Testing second-order perturbation theory for a Coulomb-plus-linear potential in two dimensions

(a) A particle in two dimensions has H = −∇² + V with V = r − 5/r (ħ²/2m = 1). E₀ is its lowest energy with angular momentum ℓ = 2. Let C be the energy through second order in P = r. First order is too high and the second-order term is negative, which suggests E₀ ≥ C. Prove or refute this.
(b) As in (a), with V = 2r − 5/r and P = 2r.

Bounds are rounded outwards (lower ones down, upper ones up). Gaps and percentages come from the rounded numbers as printed.

(a) Writing ψ = r²e^(2iθ)f(r) makes f a radial function in 6 dimensions, with ∇²f = f″ + 5f′/r and weight r⁵.

Without P the state is φ = e^(−r), at energy −1. Averaging over the normalized φ², ⟨rⁿ⁺¹⟩/⟨rⁿ⟩ = (n + 6)/2, so ⟨r⟩ = 3, ⟨r²⟩ = 21/2 and ⟨r³⟩ = 42. Then the first order is ⟨r⟩ = 3. The correction gφ solves −∇²g + 2g′ = 3 − r, and matching powers gives g = −r²/4. The second order is
  ⟨g(P − 3)⟩ = ⟨−r³/4 + 3r²/4⟩ = −21/2 + 63/8 = −21/8
so C = −1 + 3 − 21/8 = −5/8 = −0.625.

For real W(r), integrating ‖f′ + Wf‖² by parts gives H = A†A + U, with A = d/dr + W and U = V + div W − W², where div W = W′ + 5W/r (it is enough to treat f that vanish near r = 0). As A†A ≥ 0, E₀ ≥ inf U, and a number lies under U if the difference can be written with no negative term. With W = a, U = r − a² + (5a − 5)/r, and inf U is largest near a = 1.53. For W = 3/2,
  div W = 15/(2r) and W² = 9/4
  U = r − 9/4 + 5/(2r)
  r(U − 7/8) = r² − 25r/8 + 5/2 = (r − 25/16)² + 15/256 ≥ 0
so E₀ ≥ 7/8 = 0.875. That exceeds C, so the claim is true here.

Upper bound. The mean energy of any trial state is at least E₀. Take f = φ = r^(2/3) e^(−2r), so that f′/φ = 2/(3r) − 2. Averaging over the normalized φ², ⟨rⁿ⁺¹⟩/⟨rⁿ⟩ = (3n + 22)/12, so ⟨1/r²⟩ = 9/19, ⟨1/r⟩ = 12/19 and ⟨r⟩ = 11/6. Then
  kinetic = ⟨4 − 8/(3r) + 4/(9r²)⟩ = 4 − 32/19 + 4/19 = 48/19
  potential = ⟨r − 5/r⟩ = 11/6 − 60/19 = −151/114
and E₀ ≤ 48/19 − 151/114 = 137/114 < 1.202.

So 0.875 ≤ E₀ ≤ 1.202, a gap of 13% of the kinetic energy (2.49). Numerically (uncertified) E₀ ≈ 1.1935. On the same scale the lower bound misses it by 13%, and the upper by 0.34%. C = −0.625 lies below the numerical E₀ by 73% of that scale.

(b) Without P the state is φ = e^(−r), at energy −1. Averaging over the normalized φ², ⟨rⁿ⁺¹⟩/⟨rⁿ⟩ = (n + 6)/2, so ⟨r⟩ = 3, ⟨r²⟩ = 21/2 and ⟨r³⟩ = 42. Then the first order is ⟨2r⟩ = 6. The correction gφ solves −∇²g + 2g′ = 6 − 2r, and matching powers gives g = −r²/2. The second order is
  ⟨g(P − 6)⟩ = ⟨−r³ + 3r²⟩ = −42 + 63/2 = −21/2
so C = −1 + 6 − 21/2 = −11/2 = −5.5.

With W = a, U = 2r − a² + (5a − 5)/r, and inf U is largest near a = 1.79. For W = 2,
  div W = 10/r and W² = 4
  U = 2r − 4 + 5/r
  r(U − 9/4) = 2r² − 25r/4 + 5 = 2(r − 25/16)² + 15/128 ≥ 0
so E₀ ≥ 9/4 = 2.25. That exceeds C, so the claim is true here.

Upper bound. Take f = φ = r e^(−5r/2), so that f′/φ = 1/r − 5/2. Averaging over the normalized φ², ⟨rⁿ⁺¹⟩/⟨rⁿ⟩ = (n + 8)/5, so ⟨1/r²⟩ = 25/42, ⟨1/r⟩ = 5/7 and ⟨r⟩ = 8/5. Then
  kinetic = ⟨25/4 − 5/r + 1/r²⟩ = 25/4 − 25/7 + 25/42 = 275/84
  potential = ⟨2r − 5/r⟩ = 16/5 − 25/7 = −13/35
and E₀ ≤ 275/84 − 13/35 = 1219/420 < 2.903.

So 2.250 ≤ E₀ ≤ 2.903, a gap of 19% of the kinetic energy (3.40). Numerically (uncertified) E₀ ≈ 2.8821. On the same scale the lower bound misses it by 19%, and the upper by 0.61%. C = −5.5 lies below the numerical E₀ by 247% of that scale.